Temple–Kato bounds from the top down for a linear rotor in an axial field

(a) A linear rotor has H = L² + V with V = −cos θ + 2 cos²θ, in units of its rotational constant. E₀ < E₁ < … are its levels with L_z = 2. Starting from a crude lower bound on E₂, enclose E₁ and then E₀.
(b) As in (a), with V = −cos θ + 9 cos²θ.

Bounds are rounded outwards (lower ones down, upper ones up), and energy variances are rounded up. Gaps and percentages come from the rounded numbers as printed.

(a) Writing ψ = f(θ) sin²θ e^(2iϕ) turns H into −∇² + V on f, where ∇²f = f″ + 5f′ cot θ, with weight sin⁵θ, and V gains the constant 6. With c = cos θ ∈ [−1, 1] and the constant 6 included, V = 2c² − c + 6.

Without V, level n is n(n + 5). Since
  V − 47/8 = 2c² − c + 1/8 = 2(c − 1/4)² ≥ 0
min–max gives E₂ ≥ 14 + 47/8 = 159/8.

Write η for a state's mean energy and σ² for its variance. For χ = −1/30 + c + c²/6, (H − 13)χ = c⁴/3 + 11c³/6 + c²/10 − 29c/30 − 1/10. Averaging over the normalized measure, ⟨cⁿ⁺²⟩/⟨cⁿ⟩ = (n + 1)/(n + 7) and odd moments vanish, so ⟨c²⟩ = 1/7, ⟨c⁴⟩ = 1/21, ⟨c⁶⟩ = 5/231 and ⟨c⁸⟩ = 5/429. Then
  ‖χ‖² = ⟨c⁴/36 + c³/3 + 89c²/90 − c/15 + 1/900⟩ = 1/756 + 89/630 + 1/900 = 97/675
  (χ, (H − 13)χ) = ⟨c⁶/18 + 23c⁵/36 + 331c⁴/180 − 11c³/90 − 74c²/75 − 61c/900 + 1/300⟩ = 5/4158 + 331/3780 − 74/525 + 1/300 = −2539/51975
  ‖(H − 13)χ‖² = ⟨c⁸/9 + 11c⁷/9 + 617c⁶/180 − 5c⁵/18 − 3241c⁴/900 − 14c³/25 + 823c²/900 + 29c/150 + 1/100⟩ = 5/3861 + 617/8316 − 463/2700 + 823/6300 + 1/100 = 30164/675675
so η₁ = 13 + (−2539/51975)/(97/675) = 94558/7469 and σ₁² = (30164/675675)/(97/675) − (2539/7469)² < 0.196. As (H − E₁)(H − 159/8) ≥ 0, E₁ ≥ 94558/7469 − 0.196/(159/8 − 94558/7469) > 12.6328.

Now E₁ ≥ 25/2 serves in Temple's inequality for the lowest level. For f = 1 + c/4, (H − 6)f = c³/2 + 7c²/4 + c/2. With the same moments,
  ‖f‖² = ⟨c²/16 + c/2 + 1⟩ = 1/112 + 1 = 113/112
  (f, (H − 6)f) = ⟨c⁴/8 + 15c³/16 + 15c²/8 + c/2⟩ = 1/168 + 15/56 = 23/84
  ‖(H − 6)f‖² = ⟨c⁶/4 + 7c⁵/4 + 57c⁴/16 + 7c³/4 + c²/4⟩ = 5/924 + 19/112 + 1/28 = 779/3696
so η = 6 + (23/84)/(113/112) = 2126/339 and σ² = (779/3696)/(113/112) − (92/339)² < 0.136. Thus E₀ ≥ 2126/339 − 0.136/(25/2 − 2126/339) > 6.2495.

Since E₀ ≤ 2126/339, also (H − 2126/339)(H − E₁) ≥ 0, and χ gives Kato's E₁ ≤ 94558/7469 + 0.196/(94558/7469 − 2126/339) < 12.6908.

So 6.2495 ≤ E₀ ≤ 6.2714, a gap of 0.34% of the height above the bottom of the well (6.38). Numerically (uncertified) E₀ ≈ 6.25701. On the same scale the lower bound misses it by 0.12%, and the upper by 0.23%. The interval 12.6328 ≤ E₁ ≤ 12.6908, around the numerical 12.65581, is 0.91% of the numerical spacing.

(b) With c = cos θ ∈ [−1, 1] and the constant 6 included, V = 9c² − c + 6.

Without V, level n is n(n + 5). Since
  V − 47/8 = 9c² − c + 1/8 = 2(c − 1/4)² + 7c² ≥ 0
min–max gives E₂ ≥ 14 + 47/8 = 159/8.

For χ = c, (H − 15)χ = 9c³ − c² − 3c. Averaging over the normalized measure, ⟨cⁿ⁺²⟩/⟨cⁿ⟩ = (n + 1)/(n + 7) and odd moments vanish, so ⟨c²⟩ = 1/7, ⟨c⁴⟩ = 1/21 and ⟨c⁶⟩ = 5/231. Then
  ‖χ‖² = ⟨c²⟩ = 1/7
  (χ, (H − 15)χ) = ⟨9c⁴ − c³ − 3c²⟩ = 3/7 − 3/7 = 0
  ‖(H − 15)χ‖² = ⟨81c⁶ − 18c⁵ − 53c⁴ + 6c³ + 9c²⟩ = 135/77 − 53/21 + 9/7 = 17/33
so η₁ = 15 and σ₁² = (17/33)/(1/7) = 119/33. As (H − E₁)(H − 159/8) ≥ 0, E₁ ≥ 15 − (119/33)/(159/8 − 15) = 18353/1287 > 14.2602.

Now E₁ ≥ 14 serves in Temple's inequality for the lowest level. For f = 1 + c/10 − c²/2, (H − 7)f = −9c⁴/2 + 7c³/5 + 12c²/5 − c/2. With ⟨c⁸⟩ = 5/429 as well,
  ‖f‖² = ⟨c⁴/4 − c³/10 − 99c²/100 + c/5 + 1⟩ = 1/84 − 99/700 + 1 = 457/525
  (f, (H − 7)f) = ⟨9c⁶/4 − 23c⁵/20 − 139c⁴/25 + 189c³/100 + 47c²/20 − c/2⟩ = 15/308 − 139/525 + 47/140 = 691/5775
  ‖(H − 7)f‖² = ⟨81c⁸/4 − 63c⁷/5 − 491c⁶/25 + 561c⁵/50 + 109c⁴/25 − 12c³/5 + c²/4⟩ = 135/572 − 491/1155 + 109/525 + 1/28 = 4072/75075
so η = 7 + (691/5775)/(457/525) = 35880/5027 and σ² = (4072/75075)/(457/525) − (691/5027)² < 0.0435. Thus E₀ ≥ 35880/5027 − 0.0435/(14 − 35880/5027) > 7.1311.

Since E₀ ≤ 35880/5027, also (H − 35880/5027)(H − E₁) ≥ 0, and χ gives Kato's E₁ ≤ 15 + (119/33)/(15 − 35880/5027) = 107824/6975 < 15.4587.

So 7.1311 ≤ E₀ ≤ 7.1375, a gap of 0.089% of the height above the bottom of the well (7.16). Numerically (uncertified) E₀ ≈ 7.13612. On the same scale the lower bound misses it by 0.070%, and the upper by 0.019%. The interval 14.2602 ≤ E₁ ≤ 15.4587, around the numerical 14.82210, is 16% of the numerical spacing.